Contact forces on a line: energy bounds for AAAABBB with masses 1 : 3

Particles on a continuous line, at zero total momentum, have H = Σpᵢ²/2mᵢ − Σgᵢⱼ δ(xᵢ − xⱼ), with ħ = 1, masses m_A = 1 and m_B = 3, and couplings g_AA = 3, g_AB = 4 and g_BB = 3. Like particles are bosons. Bound the bottom E of the spectrum of AAAABBB, and test its stability.

Bounds given as decimals are rounded outwards (lower ones down, upper ones up), and decimal values of ε down. Percentages come from the printed numbers.

Pairs. If the kinetic energy is shared out as Σaᵢⱼpᵢⱼ², with pᵢⱼ conjugate to xᵢ − xⱼ, each attractive pair contributes at least −g²/4a. With μ the reduced mass, the naive a = 1/(12μ) drops the pairs' overall motion, and Hall and Post's a = (mᵢ + mⱼ)/(2μΣm) does not. Their optimized version also mixes spectators' momenta into each pᵢⱼ (particles are numbered alphabetically). Percentages are gaps to the best upper bound, relative to its size.
The attractive pairs AA, AB and BB get a = (1/6, 1/9, 1/18) and E ≥ 6 × (−27/2) + 12 × (−36) + 3 × (−81/2) = −1269/2 (130%), or a = (2/13, 8/39, 2/13) and E ≥ 6 × (−117/8) + 12 × (−39/2) + 3 × (−117/8) = −2925/8 (32%). With p₁₂ = (p₁ − p₂)/2, p₁₅ = (p₁ − p₅)/2 − (11/53)(p₂ + p₃ + p₄) − (21/106)(p₆ + p₇) and p₅₆ = (p₅ − p₆)/2, the shares can be a = (0.18556, 0.20936, 0.12046), rounded down, and E ≥ −358.1 (30%).

Orderings. Cut space into the orderings of the particles, and split each contact's g into shares y and y′ for the two orderings that meet there. In one ordering, give the particles numbers u that step up by y from left to right. Completing the squares |∂ᵢΨ + 2mᵢuᵢΨ|², with Σmu shifted to 0, absorbs those shares and leaves the energy ε = −2[Σmu² − (Σmu)²/Σm], so E ≥ min ε. One choice is y = g/2. Another is Barta's, 2mᵢuᵢ = −∂ᵢ ln ψ for ψ = exp(−Σκᵢⱼ|xᵢ − xⱼ|) with κ = μg, and then ε is ψ's local energy. Mirror images are counted together.
Here κ = 3/2 (AA), 3 (AB) and 9/2 (BB).
ordering | ε for y = g/2 | 2mu from ψ | its ε
AAAABBB | −3024/13 | −27/2, −21/2, −15/2, −9/2, 3, 12, 21 | −567/2
AAABABB | −3984/13 | −27/2, −21/2, −15/2, −3, 3/2, 12, 21 | −549/2
AAABBAB | −3534/13 | −27/2, −21/2, −15/2, −3, 6, 15/2, 21 | −567/2
AAABBBA | −2472/13 | −27/2, −21/2, −15/2, −3, 6, 15, 27/2 | −621/2
AABAABB | −4214/13 | −27/2, −21/2, −9, −3/2, 3/2, 12, 21 | −519/2
AABABAB | −4738/13 | −27/2, −21/2, −9, −3/2, 6, 15/2, 21 | −537/2
AABABBA | −268 | −27/2, −21/2, −9, −3/2, 6, 15, 27/2 | −591/2
AABBAAB | −3764/13 | −27/2, −21/2, −9, 0, 9/2, 15/2, 21 | −543/2
AABBABA | −3334/13 | −27/2, −21/2, −9, 0, 9/2, 15, 27/2 | −597/2
AABBBAA | −176 | −27/2, −21/2, −9, 0, 9, 21/2, 27/2 | −639/2
ABAAABB | −4584/13 | −27/2, −15, −9/2, −3/2, 3/2, 12, 21 | −477/2
ABAABAB | −5116/13 | −27/2, −15, −9/2, −3/2, 6, 15/2, 21 | −495/2
ABAABBA | −3814/13 | −27/2, −15, −9/2, −3/2, 6, 15, 27/2 | −549/2
ABABAAB | −5062/13 | −27/2, −15, −9/2, 0, 9/2, 15/2, 21 | −501/2
ABABABA | −352 | −27/2, −15, −9/2, 0, 9/2, 15, 27/2 | −555/2
ABBAAAB | −4284/13 | −27/2, −15, −6, 3/2, 9/2, 15/2, 21 | −495/2
BAAAABB | −5094/13 | −21, −15/2, −9/2, −3/2, 3/2, 12, 21 | −423/2
BAAABAB | −5634/13 | −21, −15/2, −9/2, −3/2, 6, 15/2, 21 | −441/2
BAABAAB | −428 | −21, −15/2, −9/2, 0, 9/2, 15/2, 21 | −447/2
Halving is limited by BAAABAB, where u = (0, 2, 7/2, 5, 7, 9, 11) and E ≥ −2[2529/4 − (147/2)²/13] = −5634/13 (57%). Barta's choice is limited by AABBBAA, and gives E ≥ −639/2 (16%).

Best shares. Maximizing min ε, with y + y′ ≥ g at each contact, is a convex problem, whose solution is rounded here. The last column compares its multipliers with the orderings' probabilities in the best one-term trial state, each rounded so that they add up to 1.
ordering | y | ε | probability
AAAABBB | 1.5, 1.5, 1.5, 2.66, 1.5, 1.5 | −277.1 | 0.050 / 0.049
AAABABB | 1.5, 1.5, 2.899, 1.34, 1.519, 1.5 | −277.0 | 0.050 / 0.050
AAABBAB | 1.5, 1.5, 2.938, 1.5, 2.481, 0.403 | −277.1 | 0.059 / 0.058
AAABBBA | 1.5, 1.5, 2.978, 1.5, 1.5, 3.597 | −277.1 | 0.109 / 0.103
AABAABB | 1.5, 3.156, 1.101, 1.5, 1.568, 1.5 | −277.1 | 0.044 / 0.046
AABABAB | 1.5, 3.182, 1.062, 1.791, 2.432, 0.43 | −277.1 | 0.053 / 0.053
AABABBA | 1.5, 3.212, 1.022, 1.841, 1.5, 3.57 | −277.1 | 0.098 / 0.094
AABBAAB | 1.5, 3.228, 1.5, 2.209, 1.5, 0.482 | −277.1 | 0.055 / 0.055
AABBABA | 1.5, 3.258, 1.5, 2.159, 0.71, 3.518 | −277.0 | 0.103 / 0.097
AABBBAA | 1.5, 3.29, 1.5, 1.5, 3.29, 1.5 | −277.1 | 0.068 / 0.061
ABAAABB | 3.429, 0.844, 1.5, 1.5, 1.602, 1.5 | −277.1 | 0.033 / 0.036
ABAABAB | 3.445, 0.818, 1.5, 1.838, 2.398, 0.452 | −277.1 | 0.039 / 0.042
ABAABBA | 3.468, 0.788, 1.5, 1.887, 1.5, 3.548 | −277.1 | 0.073 / 0.075
ABABAAB | 3.474, 0.772, 2.074, 2.162, 1.5, 0.502 | −277.0 | 0.041 / 0.044
ABABABA | 3.498, 0.742, 2.113, 2.113, 0.742, 3.498 | −277.2 | 0.039 / 0.039
ABBAAAB | 3.525, 1.5, 1.926, 1.5, 1.5, 0.532 | −277.1 | 0.038 / 0.042
BAAAABB | 0.571, 1.5, 1.5, 1.5, 1.632, 1.5 | −277.0 | 0.017 / 0.020
BAAABAB | 0.555, 1.5, 1.5, 1.877, 2.368, 0.475 | −277.1 | 0.020 / 0.024
BAABAAB | 0.526, 1.5, 2.123, 2.123, 1.5, 0.526 | −277.2 | 0.011 / 0.012
So E ≥ −277.2, and with six decimals in y, E ≥ −277.04 (0.24%, 0.2 s).

Upper bounds. The state exp(−Σ c × gap between neighbours) is continuous if each rate c depends only on the two groups that the gap separates, and an ordering then has weight Π1/c, as does its mirror image.
Barta's ψ has c = 27/2 (A|AAABBB), 21 (B|AAAABB), 24 (AA|AABBB), 57/2 (AB|AAABB), 33 (BB|AAAAB), 63/2 (AAA|ABBB), 33 (AAB|AABB), 69/2 (ABB|AAAB) and 36 (BBB|AAAA), and the weighted mean of its ε gives E ≤ −274.7. Rates (13, 23, 23, 29, 34, 31, 34, 35, 36) give −275.59, and a sum of six such terms gives −276.37 (12 s).

Result. The same method bounds the fragments, whose energies are the break-up thresholds. For the whole cluster, −277.04 ≤ E ≤ −276.37. The thresholds obey E(AAABBB) ≥ −187.58, E(AAAABB) ≥ −154.55, E(AABBB) + E(AA) ≥ −119.82 and E(AAABB) + E(AB) ≥ −103.03, and the rest are no lower than the last, so AAAABBB is stable by at least 88.